He₂³⁺ along a magnetic field of 4.7e9 T

Nuclei of charges 2 and 2 are fixed on the z axis at −0.025 and 0.025, at distances r₁ and r₂ from the electron. In atomic units the nonrelativistic electron has H = ½(p + A)² − 10000 − 2/r₁ − 2/r₂, with A = 10000(−y, x, 0), so B = 20000, and the lowest Landau level is at 0. In the 3D continuum, enclose E, the second level with L_z = 0.

Bounds, including those on constants and percentages, are rounded outwards (lower ones down, upper ones up). Gaps and percentages come from the printed numbers.

The Landau level n costs 20000n. Let Vₙ(z) be the attraction's element between levels 0 and n. A unit charge at the origin has V₀ = 100·g, with ζ = 100·|z| and g = √π exp(ζ²) erfc ζ. That peaks at √(10000π) ≤ 178, where (Vₙ/V₀)² = 1/4, 9/64 and 25/256 for n = 1, 2, 3, and falls as 1/|z| − 0.00005/|z|³. On n ≥ 1, a computed matrix norm gives 1/r ≤ 1.61n√B, so the attraction uses at most 4·1.61/√20000 ≤ 0.046 of those levels' cost. Completing the square on them puts E between the second levels of the 1D wells V₀ (of all the nuclei) and
  W = V₀ + Y/0.954,  Y = Σ Vₙχₙ over all n ≥ 1.
Freezing z gives χₙ = Vₙ/(20000n), and Schur's test allows the smoothed χₙ = (20000n + ½p_z²)⁻¹Vₙ. The table's Y is summed from unrounded Vₙ.
z | axial attraction | V₀ | V₁ | V₂ | frozen Y | smoothed Y
0 | 160 | 149 | 8.84 | 1.3 | 0.0040 | 0.0060
0.025 | ∞ | 394 | 178 | 130 | 2.8 | 1.4
0.0275 | 838 | 311 | 104 | 65 | 0.72 | 0.58
0.03 | 436 | 254 | 64.2 | 33 | 0.24 | 0.26
0.035 | 233 | 184 | 27.8 | 10 | 0.042 | 0.059
0.045 | 129 | 119 | 7.68 | 1.5 | 0.0030 | 0.0047
0.075 | 60.0 | 59.1 | 0.813 | 0.038 | 3.3e-5 | 3.8e-5
0.225 | 18.0 | 18.0 | 0.0188 | 6.1e-5 | 1.8e-8 | 1.8e-8

With fine steps, and χ₁ to χ_N smoothed and used in the trial f(z)(|0⟩ + Σχₙ|n⟩):
N | lower | upper | gap/binding | seconds
0 | −9.0805 | −9.0763 | 0.046% | 0.6
1 | −9.0801 | −9.0776 | 0.028% | 0.6
3 | −9.0799 | −9.0780 | 0.021% | 0.6
10 | −9.0799 | −9.0781 | 0.020% | 0.6
40 | −9.0799 | −9.0782 | 0.019% | 0.6
Relative gaps use the electron's binding energy at the best upper bound, 9.0782, or about 247 eV. The adiabatic approximation, which keeps V₀ alone, has its level between −9.0778 and −9.0763. So the fine steps account for a gap of at most 0.017%, and that approximation misses between 0.0044% and 0.040% of the binding.

The adiabatic state has ⟨V₀⟩ ≈ 19.9 and √⟨z²⟩ ≈ 0.388 (uncertified), and rms distance from the axis √(2/20000) ≈ 0.0100.

At spacing R the nuclei repel with 4/R:
R | E from | to | total from | to
0.0125 | −7.961 | −7.959 | 312.039 | 312.041
0.025 | −8.155 | −8.153 | 151.845 | 151.847
0.0375 | −8.511 | −8.509 | 98.155 | 98.158
0.05 | −9.080 | −9.078 | 70.920 | 70.922
0.075 | −11.155 | −11.152 | 42.178 | 42.182
0.1 | −14.931 | −14.926 | 25.069 | 25.074
0.2 | −35.856 | −35.847 | −15.856 | −15.847
These points don't bracket a minimum. A lone He⁺ with L_z = 0 has its lowest level between −47.497 and −47.490, below every total here.